Sharing out the kinetic energy in H₆⁵⁺ as a piece of the square lattice

Nuclei 1–6, each of charge 1, are fixed in the xy plane at (0,1), (1,0), (1,1), (2,1), (2,2) and (3,1), in units of 0.6. An electron in ℝ³, at distances r₁, …, r₆ from them, has H = −½Δ − 1/r₁ − … − 1/r₆ in atomic units. How well do fragments of fewer than 6 nuclei bound its ground energy E from below?

Bounds are rounded outwards (lower ones down, upper ones up). Gaps, and the percentages of them closed, come from the printed bounds.

The point group C₂h makes the sites within {1,6}, {2,5} and {3,4} equivalent. The distances are
site | to 1 | to 2 | to 3 | to 4 | to 5 | to 6
1 | 0 | 0.849 | 0.6 | 1.2 | 1.34 | 1.8
2 | 0.849 | 0 | 0.6 | 0.849 | 1.34 | 1.34
3 | 0.6 | 0.6 | 0 | 0.6 | 0.849 | 1.2

If H is an average of Hamiltonians with charges on fewer sites, E is at least the average of their ground energies, since H's ground state is a trial state for each of these fragments. If each fragment's weight is shared among its images under C₂h, it's enough to match the total charges 2 on {1,6}, 2 on {2,5} and 2 on {3,4}. Single atoms do best with charge 6 each and the weights 1/3, 1/3 and 1/3, which gives E ≥ −18. For more sites, a search with linear programs picks weights, and charges in steps of 0.5. Beyond pairs it skips some sets of sites, favouring the most spread out. Pairs are certified in spheroidal coordinates, larger fragments by Birman–Schwinger.

With nearest-neighbour pairs:
−½Δ − 4/r₁ − 2/r₃ (sites 0.6 apart) ≥ −11.490, weight 1/2
−½Δ − 4/r₂ − 2/r₃ (sites 0.6 apart) ≥ −11.490, weight 1/2
The charges add up: (1/2)(4) = 2 on {1,6}; (1/2)(4) = 2 on {2,5}; (1/2)(2) + (1/2)(2) = 2 on {3,4}. So E ≥ −(1/2)(11.490) − (1/2)(11.490) ≥ −11.490.

With all pairs:
−½Δ − 3/r₁ − 3/r₄ (sites 1.2 apart) ≥ −7.520, weight 2/3
−½Δ − 3/r₂ − 3/r₅ (sites 1.34 apart) ≥ −7.145, weight 1/3
The charges add up: (2/3)(3) = 2 on {1,6}; (1/3)(6) = 2 on {2,5}; (2/3)(3) = 2 on {3,4}. So E ≥ −(2/3)(7.520) − (1/3)(7.145) ≥ −7.395.

With triples:
−½Δ − 2/r₁ − 1.5/r₂ − 2.5/r₄ (sites 0.849, 1.2, 0.849 apart) ≥ −7.085, weight 1/6
−½Δ − 2.5/r₁ − 2/r₄ − 1.5/r₅ (sites 1.2, 1.34, 0.6 apart) ≥ −6.755, weight 2/3
−½Δ − 2/r₂ − 1.5/r₃ − 2.5/r₅ (sites 0.6, 1.34, 0.849 apart) ≥ −7.159, weight 1/6
The charges add up: (1/6)(2) + (2/3)(2.5) = 2 on {1,6}; (1/6)(1.5) + (2/3)(1.5) + (1/6)(4.5) = 2 on {2,5}; (1/6)(2.5) + (2/3)(2) + (1/6)(1.5) = 2 on {3,4}. So E ≥ −(1/6)(7.085) − (2/3)(6.755) − (1/6)(7.159) ≥ −6.878.

With quadruples:
−½Δ − 1.5/r₁ − 1.5/r₂ − 1.5/r₄ − 1.5/r₅ (sites 0.849, 1.2, 1.34, 0.849, 1.34, 0.6 apart) ≥ −6.427, weight 2/3
−½Δ − 1.5/r₁ − 1.5/r₃ − 1.5/r₄ − 1.5/r₆ (sites 0.6, 1.2, 1.8, 0.6, 1.2, 0.6 apart) ≥ −6.833, weight 1/3
The charges add up: (2/3)(1.5) + (1/3)(3) = 2 on {1,6}; (2/3)(3) = 2 on {2,5}; (2/3)(1.5) + (1/3)(3) = 2 on {3,4}. So E ≥ −(2/3)(6.427) − (1/3)(6.833) ≥ −6.563.

All 6 nuclei together, with 12 Sturmian shells each, give −6.4081 ≤ E ≤ −6.4052 in 1.1 s. Gaps are measured from −6.4052.
fragments | site sets tried | lower | gap/(−E) | previous gap closed | added time
atoms | 3 | −18 | 181% | – | –
nearest-neighbour pairs | 3 | −11.490 | 79% | 56% | 0.2 s
all pairs | 9 | −7.395 | 15% | 81% | 0.2 s
triples | 8 | −6.878 | 7.4% | 52% | 7.7 s
quadruples | 8 | −6.563 | 2.5% | 67% | 13 s

By weight, the chosen pairs are 1.25 apart, against 0.974 over all 15 pairs. Searching again without one pair and its equivalents takes −7.395 to −7.926 for {1,4} and −7.845 for {2,5}. The pair bound lets each fragment choose its own state, with these uncertified moments:
state | ⟨−½Δ⟩ | ⟨1/r⟩ at 1,6 | ⟨1/r⟩ at 2,5 | ⟨1/r⟩ at 3,4
{1,4}, charges 3, 3 | 4.01 | 1.92 | – | 1.92
{2,5}, charges 3, 3 | 3.94 | – | 1.85 | –
all 6 | 2.3 | 1.14 | 1.37 | 1.84
On average they pay 3.99 of kinetic energy for 11.4 of attraction, where the real state pays 2.3 for 8.7.

The nuclei repel by at least 17.50, so the −11.490 from nearest-neighbour pairs, unlike the atoms' bound, puts this geometry above −0.5, the energy of hydrogen and 5 distant bare nuclei.